The order of the levels of a double Gaussian well

In the continuum in three dimensions, H = −∇² + V(r) (ħ = 1, mass ½), with V(r) = −50e^(−r²) − 30e^(−4r²). A level's label starts with its number of radial nodes plus one. In what order do the lowest levels come, and how short a proof does each step have?

Bounds are rounded outwards (lower ones down, upper ones up), and each staircase's heights away from the curve that it bounds, sometimes with an extra margin. Gaps between levels come from the printed numbers.

At a fixed energy ε, the reduced radial function obeys w″ = Qw, with Q = ℓ(ℓ + 1)/r² + (V − ε). By Sturm's theorem its zeros count the sector's levels below ε, and raising Q can only remove zeros. So a staircase above Q can prove that one level is below ε, and a staircase below Q that the next is above. The table lists consecutive levels from a validated integration, with the running number of states, not counting spin. It then gives the gap to the next level, between the middles of their intervals and relative to the lower one's binding energy, a separating ε, and the fewest steps found for the two staircases, with at most 60 each and round radii.

level | E between | states | gap | ε | steps
1s | −46.62 and −46.61 | 1 | 39% | −38 | 4 + 2
1p | −28.43 and −28.42 | 4 | 40% | −23 | 9 + 6
2s | −17.14 and −17.13 | 5 | 20% | −15 | 16 + 17
1d | −13.66 and −13.65 | 10 | 48% | −10 | 9 + 12
2p | −7.093 and −7.092 | 13 | 66% | −4 | 13 + 8
1f | −2.424 and −2.423 | 20 | 16% | – | none found
3s | −2.043 and −2.042 | 21 | 99% | −1 | 21 + 20
2d | −0.01612 and −0.01611 | 26 | – | – | –

Three of these pairs of staircases are written out below. On a step of height ±k², let a be k times its length. Then y = w′/w becomes k(y + k tanh a)/(k + y tanh a) for +k², and k(y − k tan a)/(k + y tan a) for −k². w starts at zero, and the last step adds a zero if it's entered with y < −k. A wall is an infinitely high step, which starts w at zero or ends the count. Each row gives the radius where a step ends, its height (proved in interval arithmetic), a, the new y and the zeros so far. The proof itself uses unrounded a and y.

For 1p < −23, Q = 2/r² + 23 − 50e^(−r²) − 30e^(−4r²), and a staircase above Q must give at least one zero:
r | height | a | y | zeros
0.1 | wall | – | ∞ | 0
0.185 | 144.7 | 1.022 | 15.60 | 0
0.27 | 7 | 0.2249 | 7.025 | 0
0.51 | −18.4 | 1.029 | −0.02938 | 0
0.6 | −13.4 | 0.3295 | −1.285 | 0
0.71 | −7.2 | 0.2952 | −2.458 | 0
0.86 | 0.3 | 0.08216 | −3.818 | 0
1.15 | 11.1 | 0.9662 | −9.229 | 0
∞ | 23.3 | – | k ≈ 4.827 | 1

For 2s > −23, Q = 23 − 50e^(−r²) − 30e^(−4r²), and a staircase below Q must give at most one zero:
r | height | a | y | zeros
0.49 | −57.1 | 3.703 | 12.02 | 1
0.62 | −27.9 | 0.6867 | 2.685 | 1
0.73 | −17.5 | 0.4602 | 0.4636 | 1
0.85 | −10 | 0.3795 | −0.7534 | 1
1 | −3 | 0.2598 | −1.373 | 1
∞ | 4 | – | k ≈ 2.000 | 1

For 1d < −10, Q = 6/r² + 10 − 50e^(−r²) − 30e^(−4r²), and a staircase above Q must give at least one zero:
r | height | a | y | zeros
0.17 | wall | – | ∞ | 0
0.265 | 142.4 | 1.134 | 14.69 | 0
0.34 | 26.2 | 0.3839 | 8.078 | 0
0.42 | −1.5 | 0.09798 | 4.828 | 0
0.7 | −12.6 | 0.9939 | −0.2030 | 0
0.83 | −8.3 | 0.3745 | −1.373 | 0
0.99 | −3.2 | 0.2862 | −2.455 | 0
1.25 | 3.4 | 0.4794 | −4.015 | 0
∞ | 10.9 | – | k ≈ 3.302 | 1

For 2p > −10, Q = 2/r² + 10 − 50e^(−r²) − 30e^(−4r²), and a staircase below Q must give at most one zero:
r | height | a | y | zeros
0.11 | 97.3 | 1.085 | 12.41 | 0
0.17 | 3.9 | 0.1185 | 7.260 | 0
0.23 | −23.9 | 0.2933 | 3.993 | 0
0.68 | −36.4 | 2.715 | 9.633 | 1
0.79 | −21.9 | 0.5148 | 3.228 | 1
0.87 | −16.1 | 0.3210 | 1.494 | 1
0.95 | −12.3 | 0.2806 | 0.4305 | 1
1.05 | −8.9 | 0.2983 | −0.4662 | 1
1.15 | −5.2 | 0.2280 | −1.045 | 1
1.3 | −2 | 0.2121 | −1.605 | 1
1.55 | 1.9 | 0.3446 | −1.870 | 1
∞ | 6.3 | – | k ≈ 2.510 | 1

For 2p < −4, Q = 2/r² + 4 − 50e^(−r²) − 30e^(−4r²), and a staircase above Q must give at least two zeros:
r | height | a | y | zeros
0.082 | wall | – | ∞ | 0
0.15 | 222.6 | 1.015 | 19.44 | 0
0.215 | 16.6 | 0.2648 | 9.170 | 0
0.29 | −25.4 | 0.3780 | 4.162 | 0
0.47 | −39.4 | 1.130 | −3.800 | 0
0.57 | −34.1 | 0.5840 | −13.44 | 0
0.88 | −17.8 | 1.308 | 2.687 | 1
0.99 | −13.3 | 0.4012 | 0.8688 | 1
1.1 | −9.4 | 0.3373 | −0.1877 | 1
1.2 | −6.5 | 0.2550 | −0.8688 | 1
1.35 | −3 | 0.2598 | −1.534 | 1
1.55 | 0.4 | 0.1265 | −2.093 | 1
∞ | 4.3 | – | k ≈ 2.074 | 2

For 1f > −4, Q = 12/r² + 4 − 50e^(−r²) − 30e^(−4r²), and a staircase below Q must give no zeros:
r | height | a | y | zeros
0.33 | 49.94 | 2.332 | 7.201 | 0
0.43 | 13.02 | 0.3608 | 4.999 | 0
0.53 | −0.79 | 0.08888 | 3.277 | 0
0.92 | −6.4 | 0.9866 | −0.1857 | 0
1.05 | −4.29 | 0.2693 | −0.7765 | 0
1.2 | −2.09 | 0.2169 | −1.242 | 0
1.45 | 0.39 | 0.1561 | −1.655 | 0
∞ | 3.59 | – | k ≈ 1.895 | 0